Ten impenetrable particles of unequal masses

Point particles of masses 4, 6, 1, 4, 6, 4, 4, 6, 6 and 4 keep that order in a hard box of length 1. H = −Σ(1/mᵢ)∂ᵢ², and ψ vanishes at every contact, so this is a billiard in a 10-simplex. Bound its ground energy E, in units of π².

Bounds are rounded outwards (lower ones down, upper ones up). Percentages come from the printed bounds.

Equal masses m are free fermions with E = 385/m, and adding mass lowers E, so 385/6 ≤ E ≤ 385.

Let s₀, …, s₁₀ be the gaps. Their product φ is positive, and its local energy Hφ/φ, whose minimum is a lower bound (Barta), is 1/(2s₀s₁) + 1/(3s₁s₂) + 2/(s₂s₃) + 1/(2s₃s₄) + 1/(3s₄s₅) + 1/(2s₅s₆) + 1/(2s₆s₇) + 1/(3s₇s₈) + 1/(3s₈s₉) + 1/(2s₉s₁₀). Apply AM–GM with the weights (5, 2, 8, 3, 3, 4, 4, 3, 3, 5)/40. The resulting monomial is least at s = (5, 7, 10, 11, 6, 7, 8, 7, 6, 8, 5)/80, so π²E ≥ 8×40³/(5¹⁰·6¹²·7²¹·8²⁴·10¹⁰·11¹¹·12⁵·16⁸·18⁹·20¹⁰)^(1/40), or E ≥ 63.30.

Dropping the kinetic energy of every (k + 1)-th particle turns it into a wall that may stand anywhere. A block between walls costs e/length², and by Hölder the blocks together cost at least (Σ∛e)³. Unequal blocks are triangles and tetrahedra, certified by finite elements. Their e and all cube roots are rounded down.

k | frozen particles | blocks' masses and e | cost
1 | 1, 3, 5, 7, 9 | (6) 1/6; (4) 1/4; (4) 1/4; (6) 1/6; (4) 1/4 | (0.550 + 0.629 + 0.629 + 0.550 + 0.629)³ ≥ 26.65
1 | 2, 4, 6, 8, 10 | (4) 1/4; (1) 1; (6) 1/6; (4) 1/4; (6) 1/6 | (0.629 + 1 + 0.550 + 0.629 + 0.550)³ ≥ 37.86
2 | 1, 4, 7, 10 | (6, 1) 2.475; (6, 4) 1.031; (6, 6) 5/6 | (1.352 + 1.010 + 0.941)³ ≥ 36.03
2 | 2, 5, 8 | (4) 1/4; (1, 4) 2.812; (4, 4) 5/4; (6, 4) 1.031 | (0.629 + 1.411 + 1.077 + 1.010)³ ≥ 70.29
2 | 3, 6, 9 | (4, 6) 1.031; (4, 6) 1.031; (4, 6) 1.031; (4) 1/4 | (1.010 + 1.010 + 1.010 + 0.629)³ ≥ 48.98
3 | 1, 5, 9 | (6, 1, 4) 5.466; (4, 4, 6) 3.062; (4) 1/4 | (1.761 + 1.452 + 0.629)³ ≥ 56.71
3 | 2, 6, 10 | (4) 1/4; (1, 4, 6) 5.678; (4, 6, 6) 2.713 | (0.629 + 1.784 + 1.394)³ ≥ 55.17
3 | 3, 7 | (4, 6) 1.031; (4, 6, 4) 3.132; (6, 6, 4) 2.713 | (1.010 + 1.463 + 1.394)³ ≥ 57.82
3 | 4, 8 | (4, 6, 1) 5.857; (6, 4, 4) 3.062; (6, 4) 1.031 | (1.802 + 1.452 + 1.010)³ ≥ 77.52

Each particle moves in k of its k + 1 rows, so E ≥ 26.65 + 37.86 ≥ 64.51, E ≥ (36.03 + 70.29 + 48.98)/2 ≥ 77.65 and E ≥ (56.71 + 55.17 + 57.82 + 77.52)/3 ≥ 82.40. From above, try Πsᵃ, with a power a for each gap.

gap | adjacent Σ1/m | a | Σ(1/m)/(2a − 1) | mean s
s₀ | 1/4 | 5/4 | 1/6 | 3.5/44.5 = 0.079
s₁ | 1/4 + 1/6 = 5/12 | 3/2 | 5/24 | 4/44.5 = 0.090
s₂ | 1/6 + 1 = 7/6 | 2 | 7/18 | 5/44.5 = 0.112
s₃ | 1 + 1/4 = 5/4 | 2 | 5/12 | 5/44.5 = 0.112
s₄ | 1/4 + 1/6 = 5/12 | 3/2 | 5/24 | 4/44.5 = 0.090
s₅ | 1/6 + 1/4 = 5/12 | 3/2 | 5/24 | 4/44.5 = 0.090
s₆ | 1/4 + 1/4 = 1/2 | 3/2 | 1/4 | 4/44.5 = 0.090
s₇ | 1/4 + 1/6 = 5/12 | 3/2 | 5/24 | 4/44.5 = 0.090
s₈ | 1/6 + 1/6 = 1/3 | 5/4 | 2/9 | 3.5/44.5 = 0.079
s₉ | 1/6 + 1/4 = 5/12 | 3/2 | 5/24 | 4/44.5 = 0.090
s₁₀ | 1/4 | 5/4 | 1/6 | 3.5/44.5 = 0.079

With Σ(2a + 1) = 44.5 and the fourth column's sum, Dirichlet's integral gives π²E ≤ 43.5×42.5×(191/72)/4. A polynomial factor improves on it:

degree | terms | E ≤ | excess over 82.40 | time
0 | 1 | 124.3 | 51% | 8 ms
1 | 11 | 121.9 | 48% | 9 ms
2 | 66 | 113.0 | 37% | 20 ms
3 | 286 | 110.3 | 34% | 0.2 s

So 82.40 ≤ E ≤ 110.3, where the lower bound is that of k = 3. The last trial state has the mean gaps (0.073, 0.087, 0.122, 0.125, 0.088, 0.087, 0.092, 0.087, 0.080, 0.086, 0.073).